Local energies for the Bose–Hubbard model on a tetrahedron

The bonds ⟨ij⟩ are 1–2, 1–3, 1–4, 2–3, 2–4, 3–4. N bosons have H = −Σ t(bᵢ†bⱼ + bⱼ†bᵢ) + Σ U nᵢ(nᵢ − 1)/2. Enclose the lowest eigenvalue E₀ for
  (a) N = 4; t = 2; U = −1
  (b) N = 4; t = 1; U = 2
  (c) N = 4; t = 1; U = 20

Bounds are rounded outwards (lower ones down, upper ones up). Percentages come from the rounded numbers as printed.

(a) Use the symmetric wavefunction ψ of the N positions, labelled by the sites' occupations. A hop from a site with n bosons then carries a factor n. No off-diagonal element is positive, so by Perron–Frobenius some ground state is nonnegative and has every symmetry. Up to the site permutations (1 2 3 4) and (1 2), the amplitudes (with their weights) are ψ₁ on 4000 (4), ψ₂ on 3100 (48), ψ₃ on 2200 (36), ψ₄ on 2110 (144), ψ₅ on 1111 (24). The weight w counts the configurations that share an amplitude, times N!/Π nᵢ!. H is symmetric for the squared norm Σ wψ², and ⟨H⟩ = Σ wψ(Hψ)/Σ wψ². On the amplitudes, H acts as
  (Hψ)₁ = −6ψ₁ − 24ψ₂
  (Hψ)₂ = −2ψ₁ − 7ψ₂ − 6ψ₃ − 12ψ₄
  (Hψ)₃ = −8ψ₂ − 2ψ₃ − 16ψ₄
  (Hψ)₄ = −4ψ₂ − 4ψ₃ − 13ψ₄ − 4ψ₅
  (Hψ)₅ = −24ψ₄
The row sums are −30, −27, −26, −25, −24, so E₀ ≥ −30 (Gershgorin).

For any positive ψ, the lowest level is a weighted average of the entry-by-entry ratios Hψ/ψ, as the overlap of ψ with that nonnegative ground state shows. So the least ratio is a lower bound (Barta), while ⟨H⟩ is an upper bound. ψ = (6, 5, 5, 4, 4) gives Hψ = (−156, −125, −114, −108, −96), with ratios −26, −25, −22.8, −27, −24. The least gives E₀ ≥ −27, and ⟨H⟩ = (−3744 − 30000 − 20520 − 62208 − 9216)/(144 + 1200 + 900 + 2304 + 384) ≤ −25.4841.

ψ = (20, 16, 15, 14, 13) gives Hψ = (−504, −410, −382, −358, −336), with ratios of about −25.2, −25.625, −25.47, −25.57, −25.85. The least gives E₀ ≥ −336/13 ≥ −25.8462, and ⟨H⟩ = (−40320 − 314880 − 206280 − 721728 − 104832)/(1600 + 12288 + 8100 + 28224 + 4056) ≤ −25.5775.

ψ = (80, 65, 61, 57, 54) gives Hψ = (−2040, −1665, −1554, −1461, −1368), with ratios of about −25.5, −25.62, −25.48, −25.63, −25.33. The least gives E₀ ≥ −487/19 ≥ −25.6316, and ⟨H⟩ = (−652800 − 5194800 − 3412584 − 11991888 − 1772928)/(25600 + 202800 + 133956 + 467856 + 69984) ≤ −25.5777.

Hence −25.6316 ≤ E₀ ≤ −25.5777, a gap of 0.28% of the trial energy's depth below the best unsymmetrized configuration (at −6). Numerically (uncertified) E₀ ≈ −25.5780, so the lower bound has over 99% of the slack.

(b) Now
  (Hψ)₁ = 12ψ₁ − 12ψ₂
  (Hψ)₂ = −ψ₁ + 4ψ₂ − 3ψ₃ − 6ψ₄
  (Hψ)₃ = −4ψ₂ + 4ψ₃ − 8ψ₄
  (Hψ)₄ = −2ψ₂ − 2ψ₃ − 4ψ₄ − 2ψ₅
  (Hψ)₅ = −12ψ₄
The row sums are 0, −6, −8, −10, −12, so E₀ ≥ −12.

ψ = (2, 3, 4, 4, 5) gives Hψ = (−12, −26, −28, −40, −48), with ratios of about −6, −8.67, −7, −10, −9.6. The least gives E₀ ≥ −10, and ⟨H⟩ = (−96 − 3744 − 4032 − 23040 − 5760)/(16 + 432 + 576 + 2304 + 600) = −4584/491 ≤ −9.3360.

ψ = (6, 10, 12, 15, 19) gives Hψ = (−48, −92, −112, −142, −180), with ratios of about −8, −9.2, −9.33, −9.47, −9.47. The least gives E₀ ≥ −180/19 ≥ −9.4737, and ⟨H⟩ = (−1152 − 44160 − 48384 − 306720 − 82080)/(144 + 4800 + 5184 + 32400 + 8664) ≤ −9.4252.

ψ = (16, 28, 34, 43, 55) gives Hψ = (−144, −264, −320, −406, −516), with ratios of about −9, −9.43, −9.41, −9.44, −9.38. The least gives E₀ ≥ −406/43 ≥ −9.4419, and ⟨H⟩ = (−9216 − 354816 − 391680 − 2513952 − 681120)/(1024 + 37632 + 41616 + 266256 + 72600) ≤ −9.4261.

Hence −9.4419 ≤ E₀ ≤ −9.4261, a gap of 0.17% of the trial energy's depth below the best unsymmetrized configuration (at 0). Numerically E₀ ≈ −9.4263, so the lower bound has 99% of the slack.

(c) Now
  (Hψ)₁ = 120ψ₁ − 12ψ₂
  (Hψ)₂ = −ψ₁ + 58ψ₂ − 3ψ₃ − 6ψ₄
  (Hψ)₃ = −4ψ₂ + 40ψ₃ − 8ψ₄
  (Hψ)₄ = −2ψ₂ − 2ψ₃ + 14ψ₄ − 2ψ₅
  (Hψ)₅ = −12ψ₄
The row sums are 108, 48, 28, 8, −12, so E₀ ≥ −12.

ψ = (1, 1, 1, 1, 6) gives Hψ = (108, 48, 28, −2, −12), with ratios 108, 48, 28, −2, −2. The least gives E₀ ≥ −2, and ⟨H⟩ = (432 + 2304 + 1008 − 288 − 1728)/(4 + 48 + 36 + 144 + 864) = 216/137 ≤ 1.5767.

ψ = (1, 1, 1, 3, 20) gives Hψ = (108, 36, 12, −2, −36), with ratios of about 108, 36, 12, −0.67, −1.8. The least gives E₀ ≥ −9/5 = −1.8, and ⟨H⟩ = (432 + 1728 + 432 − 864 − 17280)/(4 + 48 + 36 + 1296 + 9600) = −1944/1373 ≤ −1.4158.

ψ = (1, 1, 2, 8, 59) gives Hψ = (108, 3, 12, −12, −96), with ratios of about 108, 3, 6, −1.5, −1.63. The least gives E₀ ≥ −96/59 ≥ −1.6272, and ⟨H⟩ = (432 + 144 + 864 − 13824 − 135936)/(4 + 48 + 144 + 9216 + 83544) ≤ −1.5955.

Hence −1.6272 ≤ E₀ ≤ −1.5955, a gap of 2.0% of the trial energy's depth below the best unsymmetrized configuration (at 0). Numerically E₀ ≈ −1.6027, so the lower bound has 77% of the slack.